Glauber dynamics of the Blume–Capel model on the three-leg tube

Every site of the three-leg tube (each site has 2 leg bonds and 2 rung bonds) has a spin +, 0 or −. A configuration's weight has a factor 5/3 per leg bond that is ++ or −− (its inverse if +−) and 6/5 per rung bond that is ++ or −− (its inverse if +−). At rate 1 each site is redrawn given the rest. Bound the generator's least nonzero decay rate Δ, for all large periodic systems whose length is a multiple of 6 cells.

All bounds and ranges are rounded outwards (lower limits down, upper ones up). The percentage width comes from the printed bounds.

Dobrushin's bound. A one-site difference between two coupled copies heals at rate 1. It spreads to a neighbour no faster than its influence, the total variation by which it changes that neighbour's law. So Δ ≥ 1 − Σ influence. Throughout, outside neighbours are treated as independent, even if shared or adjacent, which only adds cases. A site's law, as one neighbour (the partner) changes, with one row for each value of its odds, up to symmetry:
other neighbours | odds +:0:− without the partner | odds if the partner is +, 0, − | influence (decimals rounded up)
leg bond:
leg 0, rung +− | 1:1:1 | 25:15:9, 1:1:1, 9:15:25 | 16/49
leg 0, rung +0 | 36:30:25 | 4:2:1, 36:30:25, 324:450:625 | 3328/9793
leg 0, rung ++ | 1296:900:625 | 144:60:25, 1296:900:625, 11664:13500:15625 | 0.3429
leg +, rung −− | 15625:13500:11664 | 390625:202500:104976, 15625:13500:11664, 625:900:1296 | 0.3381
leg +, rung 0− | 625:450:324 | 15625:6750:2916, 625:450:324, 25:30:36 | 0.3431
leg +, rung +− | 25:15:9 | 625:225:81, 25:15:9, 1:1:1 | 944/2793
leg +, rung +0 | 4:2:1 | 100:30:9, 4:2:1, 36:30:25 | 0.3239
leg +, rung ++ | 144:60:25 | 16:4:1, 144:60:25, 1296:900:625 | 2560/8463
rung bond:
leg +−, rung 0 | 1:1:1 | 36:30:25, 1:1:1, 25:30:36 | 11/91
leg +−, rung + | 36:30:25 | 1296:900:625, 36:30:25, 1:1:1 | 1067/8463
leg +0, rung − | 625:450:324 | 25:15:9, 625:450:324, 15625:13500:11664 | 0.1272
leg +0, rung 0 | 25:15:9 | 4:2:1, 25:15:9, 625:450:324 | 1221/9793
leg +0, rung + | 4:2:1 | 144:60:25, 4:2:1, 25:15:9 | 0.1187
leg ++, rung − | 15625:6750:2916 | 625:225:81, 15625:6750:2916, 390625:202500:104976 | 0.1118
leg ++, rung 0 | 625:225:81 | 100:30:9, 625:225:81, 15625:6750:2916 | 0.1017
leg ++, rung + | 100:30:9 | 16:4:1, 100:30:9, 625:225:81 | 253/2793
With the largest influences rounded up, 1 − (2·0.3431 + 2·0.1272) gives Δ ≥ 0.0594.

Pairs. Minus the generator is a sum H of projectors hₓ = 1 − (conditional average over site x), which commute unless adjacent, so H² ≥ H + Σ{h,h′} over bonds. Also {h,h′} ≥ −c(h + h′), with c the two sites' maximal correlation given the rest. The largest distinct values:
bond | their odds without each other | joint weights | c²
leg | 15625:13500:11664, 1:1:1 | [[390625,234375,140625], [202500,202500,202500], [104976,174960,291600]] | 0.106
leg | 15625:13500:11664, 11664:13500:15625 | [[506250000,351562500,244140625], [262440000,303750000,351562500], [136048896,262440000,506250000]] | 0.105
leg | 36:30:25, 1:1:1 | [[900,540,324], [450,450,450], [225,375,625]] | 0.105
leg | 1:1:1, 1:1:1 | [[25,15,9], [15,15,15], [9,15,25]] | 256/2401
rung | 36:30:25, 36:30:25 | [[1296,900,625], [900,750,625], [625,625,625]] | 0.0141
rung | 36:30:25, 1:1:1 | [[1296,1080,900], [900,900,900], [625,750,900]] | 0.0144
rung | 36:30:25, 25:30:36 | [[1296,1296,1296], [900,1080,1296], [625,900,1296]] | 0.0142
rung | 1:1:1, 1:1:1 | [[36,30,25], [30,30,30], [25,30,36]] | 121/8281
So c ≤ 16/49 on leg bonds and 11/91 on rung bonds. Then 1 − (2·16/49 + 2·11/91) gives Δ ≥ 67/637.

Clusters. A semidefinite program shares the products in H² among the connected sets of k sites, so that each set's Σb{h,h′} + Σah is ≥ 0 for every boundary. Then Δ ≥ 1 − Σa, summed over the sets that contain a site.
k | shapes | boundary cases | Δ ≥ (each a constant) | Δ ≥ (each a depends on the neighbours) | unknowns in the latter | seconds
2 | 2 | 240 | 0.105 | 0.170 | 90 | 0.6

Upper bound. Δ ≤ ⟨H²⟩/⟨H⟩ for any test function. Take Σεₓuₓ, with u = 1, 0, −1 on +, 0, − and ε of one sign. With dₓ = hₓuₓ, the ratio is 1 + 2Σ_bonds Re(ε*ε′)⟨dd′⟩/Σ_sites |ε|²⟨d²⟩. Each average lies between its extremes over all boundary conditions of a surrounding patch:
patch | ⟨d²⟩ | ⟨dd′⟩ leg | ⟨dd′⟩ rung | Δ ≤
8 sites (0.07 s) | 0.483 to 0.568 | −0.17 to −0.134 | −0.0596 to −0.0445 | 0.372
10 sites (0.1 s) | 0.507 to 0.554 | −0.165 to −0.141 | −0.0574 to −0.0478 | 0.319
12 sites (0.6 s) | 0.519 to 0.548 | −0.16 to −0.147 | −0.0559 to −0.0501 | 0.281
Per cell, the last is 1 + (−6·0.147 − 6·0.0501)/(3·0.548). So 0.170 ≤ Δ ≤ 0.281, a width of 40% of the upper bound.